Bottom of the lowest band, from local energies, in a rhombohedral lattice with space group R3̄c

A particle in the infinite continuum has H = −∇² + V, where

V = 0.3 C₁ + 0.5 C₂
C₁ = cos(2x + 2z) + cos(2y − 2z) + cos(2x − 2y − 2z)
C₂ = [sin(2x − y) − sin(x − 2y) − sin(x + y)] sin 3z

The coordinates are the phases bᵢ·r of the conventional cell's reciprocal basis, so ∇² = ∂x² + ∂x∂y + ∂y² + 0.25∂z², with energies in units of ħ²b₁²/2m. Reciprocal vectors G = (h, j, l) have integer entries with j + l − h divisible by 3, and |G|² = h² + hj + j² + 0.25l². Bound the least energy E₀, which is measured from V's mean.

Bounds and percentage ranges are rounded outwards (lower limits down, upper ones up). Percentages come from the printed numbers.

Term by term V ≥ −(0.3×3 + 0.5×3) = −2.4, and subdividing the cell proves V ≥ v = −1.55. To improve on E₀ ≥ −1.55, write H = (∇ + ∇S)†·(∇ + ∇S) + ε, with S real and periodic. Here ε = V + ∇²S − |∇S|² is the local energy of exp(−S). The first term is nonnegative and annihilates exp(−S), so min ε ≤ E₀ ≤ max ε (Barta).

Build S from C₁ and C₂. Each symmetrized wave C below has −∇²C = tC, so its coefficient in ∇Cᵢ·∇Cⱼ is that in CᵢCⱼ times (tᵢ + tⱼ − t)/2.

wave | t | size at most
C₁ | 5 | 3
C₂ | 5.25 | 3
C₃ = cos(2x − y) + cos(x − 2y) + cos(x + y) | 3 | 3
C₄ = cos(3x − 2y − z) − cos(3x − y + z) − cos(2x − 3y − z) + cos(2x + y + z) + cos(x − 3y + z) − cos(x + 2y − z) | 7.25 | 6
C₅ = cos(2x − 4z) + cos(2y + 4z) + cos(2x − 2y + 4z) | 8 | 3
C₆ = cos 3x + cos 3y + cos(3x − 3y) | 9 | 3
C₇ = cos 6z | 9 | 1
C₈ = cos(4x − 2y) + cos(2x − 4y) + cos(2x + 2y) | 12 | 3
C₉ = [cos(2x − y) + cos(x − 2y) + cos(x + y)] cos 6z | 12 | 3
C₁₀ = cos(4x − 3y + z) − cos(4x − y − z) − cos(3x − 4y + z) + cos(3x + y − z) + cos(x − 4y − z) − cos(x + 3y + z) | 13.25 | 6
C₁₁ = cos(3x − 2y + 5z) − cos(3x − y − 5z) − cos(2x − 3y + 5z) + cos(2x + y − 5z) + cos(x − 3y − 5z) − cos(x + 2y + 5z) | 13.25 | 6
C₁₂ = cos(3x + 6z) + cos(3y − 6z) + cos(3x − 3y − 6z) | 18 | 3
C₁₃ = cos(3x − 6z) + cos(3y + 6z) + cos(3x − 3y + 6z) | 18 | 3
C₁₄ = cos(4x − 3y − 5z) − cos(4x − y + 5z) − cos(3x − 4y − 5z) + cos(3x + y + 5z) + cos(x − 4y + 5z) − cos(x + 3y − 5z) | 19.25 | 6
C₁₅ = cos(4x + 4z) + cos(4y − 4z) + cos(4x − 4y − 4z) | 20 | 3
C₁₆ = [cos(4x − 2y) + cos(2x − 4y) + cos(2x + 2y)] cos 6z | 21 | 3

C₁² = 3/2 + C₅ + C₈ + (1/2) C₁₅, so |∇C₁|² = 15/2 + C₅ − C₈ − (5/2) C₁₅
C₁C₂ = −(1/4) C₄ − (1/4) C₁₀ + (1/4) C₁₁ + (1/4) C₁₄, so ∇C₁·∇C₂ = −(3/8) C₄ + (3/8) C₁₀ − (3/8) C₁₁ − (9/8) C₁₄
C₂² = 3/4 − (1/2) C₃ + (1/2) C₆ − (3/4) C₇ − (1/4) C₈ + (1/2) C₉ − (1/4) C₁₂ − (1/4) C₁₃ + (1/4) C₁₆, so |∇C₂|² = 63/16 − (15/8) C₃ + (3/8) C₆ − (9/16) C₇ + (3/16) C₈ − (3/8) C₉ + (15/16) C₁₂ + (15/16) C₁₃ − (21/16) C₁₆

For S = s₁C₁ + s₂C₂, ε has mean −7.5 s₁² − 3.9375 s₂², and its terms include C₁ times 0.3 − 5 s₁ and C₂ times 0.5 − 5.25 s₂.

The coefficients 0.06 and 2/21 would make ∇²S cancel V. Tuned for a term-by-term estimate, S = 0.06 C₁ + 0.095 C₂ gives
ε = −0.0625359375 + 0.00125 C₂ + 0.016921875 C₃ + 0.004275 C₄ − 0.0036 C₅ − 0.003384375 C₆ + 0.0050765625 C₇ + 0.0019078125 C₈ + 0.003384375 C₉ − 0.004275 C₁₀ + 0.004275 C₁₁ − 0.0084609375 C₁₂ − 0.0084609375 C₁₃ + 0.012825 C₁₄ + 0.009 C₁₅ + 0.0118453125 C₁₆.
The waves add up to at most 0.36363 in size, so E₀ ≥ −0.4262.

Tuned for the true minimum, S = 0.056 C₁ + 0.091 C₂ gives
ε = −0.0561264375 + 0.02 C₁ + 0.02225 C₂ + 0.015526875 C₃ + 0.003822 C₄ − 0.003136 C₅ − 0.003105375 C₆ + 0.0046580625 C₇ + 0.0015833125 C₈ + 0.003105375 C₉ − 0.003822 C₁₀ + 0.003822 C₁₁ − 0.0077634375 C₁₂ − 0.0077634375 C₁₃ + 0.011466 C₁₄ + 0.00784 C₁₅ + 0.0108688125 C₁₆.
At (0, π, π/2), ε ≈ −0.1594, and subdivision proves −0.1831 ≤ ε ≤ 0.069 everywhere.

Since min ε is concave in S, it can be maximized numerically, and then proved by subdivision. The listed waves join S in order of their terms' sizes in the last ε above. The shortfall is measured from the upper end of −0.06277 ≤ E₀ ≤ −0.06276, which Ritz's method and a Schur complement give in 549 fully symmetric functions (the ground state is positive, so it has that symmetry).

waves in S | rounded coefficients of C₁, C₂ | E₀ ≥ | relative shortfall | time
C₁ and C₂ | 0.056, 0.092 | −0.1831 | 192% | 0.3 s
+ C₃, C₁₄ | 0.058, 0.095 | −0.1283 | 104% | 2.2 s
+ C₁₂, C₁₅, C₁₆ | 0.059, 0.095 | −0.1063 | 69% | 3.0 s
+ C₄, C₅, C₁₀, C₁₁, C₁₃ | 0.059, 0.095 | −0.0808 | 29% | 0.8 s
+ C₆, C₇, C₈, C₉ | 0.060, 0.095 | −0.0706 | 12% | 0.9 s

Add one wave to C₁ and C₂ and optimize again, for six of the 14 others. C₃ with a rounded coefficient of 0.0098 gives E₀ ≥ −0.1437 (removing 33% of the shortfall), C₁₂ with −0.00032 gives −0.1729 (8.5%), C₁₃ with −0.00063 gives −0.1691 (12%), C₁₄ with 0.00089 gives −0.1617 (18%), C₁₅ with 0.00063 gives −0.1760 (5.9%) and C₁₆ with 0.0010 gives −0.1648 (15%).

Second-order perturbation theory gives −0.3²×(3/2)/5 − 0.5²×(3/4)/5.25 ≈ −0.0627143, which is provably too high, by 0.072% to 0.089% of |E₀|.